Is there a gap in a qubit chain with the moves 001 ↔ 101 and 011 ↔ 100?

Each site of an infinite chain has the states |0⟩, |1⟩, and H = Σhᵢ, where hᵢ acts on 3 consecutive sites as P₁ + P₂ + (1/2)P₃, with orthogonal projectors on
P₁: 3|001⟩ − |101⟩
P₂: |011⟩ − 2|100⟩
P₃: |010⟩
Bound Δ, the infimum of the positive spectrum over all finite defects and domain walls between zero-energy states.

All bounds are rounded outwards (lower ones down, upper ones up). The percentage width comes from the printed bounds, as does the percentage after “at least”, which is rounded down.

Up to period 3, the repeating patterns on which no term acts are 0 and 1.

Upper bounds. H maps a finite defect in such patterns only to other shapes and positions of it, and any positive level among these is at least Δ (z is the Bloch phase per step, tried at ±1). A search of hundreds of defects for low levels gave this example:
- …111 0 111… reaches more than 1000 shapes. Keeping 3, 10, 40, 200, 1000 of them, always adding the narrowest neighbour (widths up to 4, 5, 7, 9, 11), and minimizing ⟨H²⟩/⟨H⟩, which ignores zero modes, gives Δ ≤ 0.0668, 0.0554, 0.0304, 0.0278, 0.02712, the last at z = 1.

On 4 sites, h₁+h₂ splits the strings on which it acts into connected classes:
0001 0101: [[9,−3], [−3,6]]/10, characteristic polynomial 20x² − 30x + 9, eigenvalues (15 − 3√5)/20, (15 + 3√5)/20
0010 1010: [[14,−3], [−3,6]]/10, eigenvalues 1/2, 3/2
0011 0100 1011 1100: [[11,−4,−3,0], [−4,13,0,0], [−3,0,3,−4], [0,0,−4,8]]/10, characteristic polynomial 250x⁴ − 875x³ + 975x² − 350x + 2, eigenvalues 0.00581, 0.791, 1.06, 1.64
0110 1000: [[1,−2], [−2,4]]/5, eigenvalues 0, 1
0111 1001 1101: [[2,−4,0], [−4,17,−3], [0,−3,1]]/10, characteristic polynomial x(25x² − 50x + 7), eigenvalues 0, (5 − 3√2)/5, (5 + 3√2)/5

On 5 sites, h₁+h₂+h₃ has these classes:
the 10 strings connected to 00001: eigenvalues 0.00285, 0.128, 0.159, 0.525, …
00010 01010: [[14,−3], [−3,11]]/10, characteristic polynomial 20x² − 50x + 29, eigenvalues (25 − 3√5)/20, (25 + 3√5)/20
the 10 strings connected to 00011: eigenvalues 0.00478, 0.141, 0.283, 0.675, …
00110 01000 10110 11000: [[11,−4,−3,0], [−4,13,0,0], [−3,0,3,−4], [0,0,−4,8]]/10, characteristic polynomial 250x⁴ − 875x³ + 975x² − 350x + 2, eigenvalues 0.00581, 0.791, 1.06, 1.64
01110 10010 11010: [[2,−4,0], [−4,22,−3], [0,−3,6]]/10, characteristic polynomial 100x³ − 300x² + 163x − 15, eigenvalues 0.116, 0.557, 2.33

Lower bounds. Let εₘ be the least nonzero level of m consecutive terms with open ends. Terms more than 2 apart commute, so their products are ≥ 0, and ‖h‖ ≤ 1. Squaring the block and adding its translates, as Knabe did, then gives Δ ≥ (mεₘ − 2²)/(m − 2), which no length below makes positive. More flexibly, a semidefinite program makes Σᵢⱼhᵢhⱼ/(m − |i − j|) − γΣhᵢ/m + Y⊗1 − 1⊗Y ≥ 0 on the block, where Y acts on the excited states of m − 1 terms, within each class of strings that they connect. Over all translates Y cancels and only distant products are missing, so H² ≥ γH and Δ ≥ γ.
m | largest matrix | εₘ ≥ | in the class of | unknowns in Y | γ | seconds
3 | 10 | 0.00284 | 00001 | 20 | fails (≈ −0.37) | 0.02
4 | 21 | 0.00269 | 000001 | 129 | fails (≈ −0.030) | 0.03
5 | 42 | 0.00354 | 0000001 | 551 | 0.0249 | 0.1
6 | 85 | 0.00349 | 00000001 | 2247 | 0.02624 | 3
7 | 170 | 0.00374 | 000000001 | – | not run | 0.04
8 | 341 | 0.00372 | 0000000001 | – | not run | 0.2

What mattered at m = 5. Each version of that inequality is limited by a worst block state (uncertified), whose products at distance 0, 1, … add up to about the best γ, in units of its energy. With Y = 0 it has 15, 4, 48, 3, 30% of its energy on successive terms, whereas Y forces equal shares.
version | % of its energy in the leading parts of h | products by distance | γ
Y = 0 | P₂: 41, P₁: 39, P₃: 20 | 0.901, −0.197, −1.120, 0.049, 0.009 | none
no products beyond distance 2 | P₂: 60, P₁: 23, P₃: 17 | 0.914, −0.571, −0.378 | none
full | P₂: 70, P₁: 18, P₃: 12 | 0.9377, −0.6574, −0.2949, 0.0353, 0.0042 | 0.0249

So 0.02624 ≤ Δ ≤ 0.02712, a width of 3.2% of the upper bound. The level ε₈ ≤ 0.00373, with <1, 2, 4, 8, 12, 29, 35, 10% of its energy on successive terms, lies at least 85% below Δ: the ends put it inside the bulk gap.